Sharing out the kinetic energy in H₉⁸⁺ as a piece of the square lattice

Nuclei 1–9, each of charge 1, are fixed in the xy plane at (0,0), (0,1), (1,1), (2,1), (2,2), (2,3), (3,3), (4,3) and (4,4), in units of 0.5. An electron in ℝ³, at distances r₁, …, r₉ from them, has H = −½Δ − 1/r₁ − … − 1/r₉ in atomic units. How well do fragments of fewer than 9 nuclei bound its ground energy E from below?

Bounds are rounded outwards (lower ones down, upper ones up). Gaps, and the percentages of them closed, come from the printed bounds.

The point group C₂h makes the sites within {1,9}, {2,8}, {3,7} and {4,6} equivalent. The distances are
site | to 1,9 | to 2,8 | to 3,7 | to 4,6 | to 5
1 | 2.83 | 0.5, 2.5 | 0.707, 2.12 | 1.12, 1.80 | 1.41
2 | 0.5, 2.5 | 2.24 | 0.5, 1.80 | 1, 1.41 | 1.12
3 | 0.707, 2.12 | 0.5, 1.80 | 1.41 | 0.5, 1.12 | 0.707
4 | 1.12, 1.80 | 1, 1.41 | 0.5, 1.12 | 1 | 0.5
5 | 1.41 (×2) | 1.12 (×2) | 0.707 (×2) | 0.5 (×2) | –

If H is an average of Hamiltonians with charges on fewer sites, E is at least the average of their ground energies, since H's ground state is a trial state for each of these fragments. If each fragment's weight is shared among its images under C₂h, it's enough to match the total charges 2 on {1,9}, 2 on {2,8}, 2 on {3,7}, 2 on {4,6} and 1 on {5}. Single atoms do best with charge 9 each and the weights 2/9, 2/9, 2/9, 2/9 and 1/9, which gives E ≥ −40.5. For more sites, a search with linear programs picks weights, and charges in steps of 0.5. Beyond pairs it skips some sets of sites, favouring the most spread out. Pairs are certified in spheroidal coordinates, larger fragments by Birman–Schwinger.

With nearest-neighbour pairs:
−½Δ − 5/r₁ − 4/r₂ (sites 0.5 apart) ≥ −21.56, weight 2/5
−½Δ − 4/r₂ − 5/r₃ (sites 0.5 apart) ≥ −21.56, weight 1/10
−½Δ − 5/r₃ − 4/r₄ (sites 0.5 apart) ≥ −21.56, weight 3/10
−½Δ − 4/r₄ − 5/r₅ (sites 0.5 apart) ≥ −21.56, weight 1/5
The charges add up: (2/5)(5) = 2 on {1,9}; (2/5)(4) + (1/10)(4) = 2 on {2,8}; (1/10)(5) + (3/10)(5) = 2 on {3,7}; (3/10)(4) + (1/5)(4) = 2 on {4,6}; (1/5)(5) = 1 on {5}. So E ≥ −(2/5)(21.56) − (1/10)(21.56) − (3/10)(21.56) − (1/5)(21.56) ≥ −21.56.

With all pairs:
−½Δ − 4.5/r₁ − 4.5/r₅ (sites 1.41 apart) ≥ −13.50, weight 2/9
−½Δ − 4.5/r₁ − 4.5/r₆ (sites 1.80 apart) ≥ −12.67, weight 2/9
−½Δ − 4.5/r₂ − 4.5/r₆ (sites 1.41 apart) ≥ −13.50, weight 2/9
−½Δ − 4.5/r₂ − 4.5/r₇ (sites 1.80 apart) ≥ −12.67, weight 2/9
−½Δ − 4.5/r₃ − 4.5/r₇ (sites 1.41 apart) ≥ −13.50, weight 1/9
The charges add up: (2/9)(4.5) + (2/9)(4.5) = 2 on {1,9}; (2/9)(4.5) + (2/9)(4.5) = 2 on {2,8}; (2/9)(4.5) + (1/9)(9) = 2 on {3,7}; (2/9)(4.5) + (2/9)(4.5) = 2 on {4,6}; (2/9)(4.5) = 1 on {5}. So E ≥ −(2/9)(13.50) − (2/9)(12.67) − (2/9)(13.50) − (2/9)(12.67) − (1/9)(13.50) ≥ −13.14.

With triples:
−½Δ − 3/r₁ − 2.5/r₄ − 3/r₆ (sites 1.12, 1.80, 1 apart) ≥ −9.54, weight 2/51
−½Δ − 3.5/r₁ − 3/r₄ − 3.5/r₆ ≥ −11.98, weight 8/119
−½Δ − 3/r₁ − 2.5/r₄ − 3/r₇ (sites 1.12, 2.12, 1.12 apart) ≥ −9.03, weight 962/1785
−½Δ − 3/r₁ − 3/r₅ − 3/r₉ (sites 1.41, 2.83, 1.41 apart) ≥ −8.87, weight 3/595
−½Δ − 3.5/r₂ − 3/r₅ − 3.5/r₈ (sites 1.12, 2.24, 1.12 apart) ≥ −11.28, weight 2/7
−½Δ − 3/r₃ − 2/r₅ − 3/r₇ (sites 0.707, 1.41, 0.707 apart) ≥ −10.68, weight 38/595
The charges add up: (2/51)(3) + (8/119)(3.5) + (962/1785)(3) + (3/595)(6) = 2 on {1,9}; (2/7)(7) = 2 on {2,8}; (962/1785)(3) + (38/595)(6) = 2 on {3,7}; (2/51)(5.5) + (8/119)(6.5) + (962/1785)(2.5) = 2 on {4,6}; (3/595)(3) + (2/7)(3) + (38/595)(2) = 1 on {5}. So E ≥ −(2/51)(9.54) − (8/119)(11.98) − (962/1785)(9.03) − (3/595)(8.87) − (2/7)(11.28) − (38/595)(10.68) ≥ −10.00.

With quadruples:
−½Δ − 2/r₁ − 1.5/r₃ − 2.5/r₅ − 3/r₉ (sites 0.707, 1.41, 2.83, 0.707, 2.12, 1.41 apart) ≥ −9.00, weight 7/24
−½Δ − 2/r₁ − 2/r₃ − 1.5/r₆ − 2/r₇ (sites 0.707, 1.80, 2.12, 1.12, 1.41, 0.5 apart) ≥ −7.76, weight 5/48
−½Δ − 2/r₁ − 2/r₃ − 2/r₆ − 2.5/r₈ (sites 0.707, 1.80, 2.5, 1.12, 1.80, 1 apart) ≥ −8.14, weight 1/6
−½Δ − 2.5/r₂ − 2.5/r₄ − 2.5/r₆ − 2.5/r₈ (sites 1, 1.41, 2.24, 1, 1.41, 1 apart) ≥ −10.74, weight 5/32
−½Δ − 2.5/r₂ − 2.5/r₄ − 2.5/r₆ − 3/r₈ ≥ −11.31, weight 7/48
−½Δ − 3/r₃ − 2/r₅ − 3/r₇ (sites 0.707, 1.41, 0.707 apart) ≥ −10.68, weight 13/96
The charges add up: (7/24)(5) + (5/48)(2) + (1/6)(2) = 2 on {1,9}; (1/6)(2.5) + (5/32)(5) + (7/48)(5.5) = 2 on {2,8}; (7/24)(1.5) + (5/48)(4) + (1/6)(2) + (13/96)(6) = 2 on {3,7}; (5/48)(1.5) + (1/6)(2) + (5/32)(5) + (7/48)(5) = 2 on {4,6}; (7/24)(2.5) + (13/96)(2) = 1 on {5}. So E ≥ −(7/24)(9.00) − (5/48)(7.76) − (1/6)(8.14) − (5/32)(10.74) − (7/48)(11.31) − (13/96)(10.68) ≥ −9.57.

All 9 nuclei together, with 11 Sturmian shells each, give −9.0676 ≤ E ≤ −9.0578 in 4.0 s. Gaps are measured from −9.0578.
fragments | site sets tried | lower | gap/(−E) | previous gap closed | added time
atoms | 5 | −40.5 | 347% | – | –
nearest-neighbour pairs | 4 | −21.56 | 138% | 60% | 0.6 s
all pairs | 20 | −13.14 | 45% | 67% | 1.1 s
triples | 17 | −10.00 | 10% | 77% | 16 s
quadruples | 13 | −9.57 | 5.7% | 46% | 52 s

By weight, the chosen pairs are 1.58 apart, against 1.25 over all 36 pairs. Searching again without one pair and its equivalents takes −13.14 to −13.23 for {1,6}, −13.20 for {1,5}, −13.17 for {2,7}, −13.15 for {2,6} and −13.15 for {3,7}. The pair bound lets each fragment choose its own state, with these uncertified moments:
state | ⟨−½Δ⟩ | ⟨1/r⟩ at 1,9 | ⟨1/r⟩ at 2,8 | ⟨1/r⟩ at 3,7 | ⟨1/r⟩ at 4,6 | ⟨1/r⟩ at 5
{1,5}, charges 4.5, 4.5 | 9.42 | 2.55 | – | – | – | 2.55
{1,6}, charges 4.5, 4.5 | 9.87 | 2.50 | – | – | 2.50 | –
{2,6}, charges 4.5, 4.5 | 9.42 | – | 2.55 | – | 2.55 | –
{2,7}, charges 4.5, 4.5 | 9.87 | – | 2.50 | 2.50 | – | –
{3,7}, charges 4.5, 4.5 | 9.42 | – | – | 2.55 | – | –
all 9 | 2.5 | 0.785 | 0.988 | 1.45 | 1.60 | 1.97
On average they pay 9.62 of kinetic energy for 22.8 of attraction, where the real state pays 2.5 for 11.6.

The nuclei repel by at least 38.32, so the −21.56 from nearest-neighbour pairs, unlike the atoms' bound, puts this geometry above −0.5, the energy of hydrogen and 8 distant bare nuclei.